Delsarte–Yudin and Cohn–Woo three-point bounds for 9 particles on the sphere S³ with the inverse-cube repulsion 1/r³

N = 9 classical particles lie on the unit sphere in ℝ⁴, and r is the chord between two. The energy E sums 1/r³ over all 36 pairs, and E₀ is its minimum.

Bounds are rounded outwards (lower ones down, upper ones up). The percentages that pairs and triples leave or close come from the printed bounds.

With t = x·y = 1 − r²/2, a pair has f(t) = 1/(2 − 2t)^(3/2). The zonal polynomials of S³ are P₁ = t, P₂ = (4t² − 1)/3, P₃ = 2t³ − t, P₄ = (16t⁴ − 12t² + 1)/5, … By the addition theorem, each structure factor S_k = 1 + (2/9) Σ_pairs P_k(t) is a sum of squares. For h = Σ c_k P_k,
E = 40.5 c₀ − 4.5 h(1) + Σ_pairs (f − h) + 4.5 Σ_(k≥1) c_k S_k,
so E₀ ≥ 40.5 c₀ − 4.5 h(1) if h ≤ f and c₁, c₂, … ≥ 0.

Where should h touch f? The uniform moments are ⟨t^j⟩ = 0, 1/4, 0, 1/8, … If S₁ to S_m vanished, a particle's 8 partners would have Σ t^j = 9⟨t^j⟩ − 1 = −1, 5/4, −1, 1/8, … up to j = m. Rule m, the Gauss or Radau quadrature for these sums, puts w partners at each root t of a polynomial. As f's derivatives are nonnegative, its Hermite interpolant there is an h ≤ f. Each has c_k ≥ 0, and proves E₀ ≥ 4.5 Σ w f. The last column is the rule's own 1 + Σ w P_(m+1)(t), which no real configuration can make negative. All entries are calculated from the unrounded t and w.
m | polynomial | t (w) | f(t) | lower bound | S_(m+1)
1 | 8t + 1 | −1/8 (8) | 0.2963 | 10.66 | −1.5
2 | (t + 1)(28t − 1) | −1 (1.24), 1/28 (6.76) | 0.1250, 0.3734 | 12.054 | −0.48
3 | 16t² + 12t − 1 | −0.826 (1.78), 0.076 (6.22) | 0.1433, 0.3979 | 12.282 | 2.3
At m = 4, the rule has a root outside (−1, 1). Rule 3 has S₅ = 1.7, S₆ = −0.16, S₇ = 0.95, S₈ = 1.3, S₉ = 1.5. Imposing S_k ≥ 0 up to k = 16 gives 12.286.

For an explicit h of degree 3, round the nodes to −0.8, −0.8, 0.1, 0.1 (doubled where h is tangent). Calculated unrounded and shown to 4 decimals, f's divided differences are
order 0: 0.1464, 0.1464, 0.4141, 0.4141
order 1: 0.122, 0.2974, 0.6901
order 2: 0.1949, 0.4364
order 3: 0.2683
h = 0.1464 + 0.122(t + 0.8) + 0.1949(t + 0.8)² + 0.2683(t + 0.8)²(t − 0.1)
= 0.3516 + 0.5626t + 0.5973t² + 0.2683t³
= 0.5009 + 0.6968 P₁ + 0.448 P₂ + 0.1341 P₃.
Here f − h = (t + 0.8)²(t − 0.1)² f⁽⁴⁾(ξ)/24 ≥ 0, h(1) = 1.7798 and E₀ ≥ 12.27.

Could real particles follow rule 3? Call its shells A, B. The polynomials ℓ_a = Σ ℓ_ak P_k that are 1 on shell a and 0 on the others are 0.084 − 1.1094 P₁, 0.916 + 1.1094 P₁. Sums of their products would be uniform averages, so a pair in shell c, at t, would carry 9 Σ ℓ_ak ℓ_bk P_k(t)/n_k − ℓ_a(1)δ_bc − ℓ_b(1)δ_ac triangles with the other sides a and b, where n_k = 1, 4 counts harmonics. The table uses the unrounded t and ℓ.
ab on c | Gram determinant | count
AA on A | −2.171 | −0.172
AB on A | −0.266 | 0.953
BB on A | 0.297 | 5.265
AA on B | −0.266 | 0.273
AB on B | 0.297 | 1.508
BB on B | 0.984 | 3.711
The count is negative for AA on A. The count is positive, although a negative determinant forbids the triangle, for AB on A and AA on B. About one particle, each of its B partners would see others at azimuthal cosines −0.836 (×1.508), 0.07 (×3.711), so (from the unrounded values) their structure factors on S² would start 0, 0, 0.3, 2.16, 1.97, −0.66, first negative at k = 6.

For three distinct particles x, y, z let u = x·y, v = x·z, p = y·z − uv and q = (1 − u²)(1 − v²). The zonal polynomials of the azimuths about x become Q₀ = 1, Q₁ = p, Q₂ = (3p² − q)/2, Q₃ = (5p³ − 3pq)/2, Q₄ = (35p⁴ − 30p²q + 3q²)/8, Q₅ = (63p⁵ − 70p³q + 15pq²)/8, … Averaged over triples, M_k[i, j] = 7⟨u^i v^j Q_k⟩ + ⟨u^(i+j) (1 − u²)^k⟩ is positive semidefinite, by the same addition theorem, and the Gram determinant requires q ≥ p². A semidefinite program adds this up to total degree D, and interval arithmetic verifies its bound.
D | moments | nearest shells t (w) with w > 0.06, uncertified | lower bound | seconds
6 | 22 | −1 (0.6), −0.7 (1.2), 0.03 (4.8), 0.22 (1.4) | 12.380 | 0.1
8 | 40 | −1 (0.3), −0.84 (1.1), −0.23 (1.2), 0.02 (3.3), 0.21 (2.1) | 12.4597 | 0.2
10 | 66 | …, −0.84 (0.7), −0.51 (0.6), −0.03 (3.5), 0.19 (2.6), 0.39 (0.1) | 12.4852 | 0.4
12 | 101 | …, −0.9 (0.4), −0.73 (0.4), −0.33 (0.9), 0.01 (3.9), 0.23 (1.9) | 12.4960 | 2.2
14 | 146 | …, −0.77 (0.5), −0.39 (0.7), −0.08 (1.9), 0.09 (2.9), 0.26 (1.2) | 12.4983 | 9.1
16 | 203 | …, −0.57 (0.3), −0.26 (1), 0.01 (3.4), 0.21 (1.9), 0.32 (0.2) | 12.5010 | 47

The best of 1000 numerical descents has, numerically, 4 kinds of site (4 + 2 + 2 + 1). Its pairs lie at t = −1.000 (×2), −0.834 (×1), −0.807 (×2), −0.761 (×2), −0.119 (×4), −0.059 (×4), −0.016 (×2), 0.013 (×4), 0.016 (×2), 0.067 (×4), 0.098 (×4), 0.288 (×2), 0.297 (×2), 0.303 (×1), where f = 0.1250, 0.1423, 0.1455, 0.1512, 0.2985, 0.3242, 0.3453, 0.3606, 0.3624, 0.3923, 0.4130, 0.5882, 0.5997, 0.6072 (at the unrounded t). Its verified energy gives 12.5010 ≤ E₀ ≤ 12.5385. Pairs alone leave 2.0% of the upper bound. Triples close 37.2% of that at D = 6, 68.8% at D = 8, 78.9% at D = 10, 83.2% at D = 12, 84.1% at D = 14 and 85.1% at D = 16, leaving 0.30%.

At D = 8 the gain over pairs (uncertified) falls to 91% without M₀, 43% without M₁ and 73% without M₂. It stays above 95% without any one of q ≥ p², M₃ and M₄. At D = 16, S₁ to S₇ are 0, 0.0085, 0.091, 2.4, 0.84, 0.91, 0.43 in the relaxed optimum (where 0 means under 10⁻⁴) and 2.0×10⁻⁵, 0.028, 0.050, 2.4, 0.95, 0.61, 0.64 in the trial. On the trial, the certificate's slack comes from M₂ (60%), penalized triangles (23%), M₀ (9%), M₃ (6%) and smaller terms (2%). No pair's slack can exceed the gap, so interval bounds on it show that a ground state has every r in [0.44, 0.49] or [0.9, 2].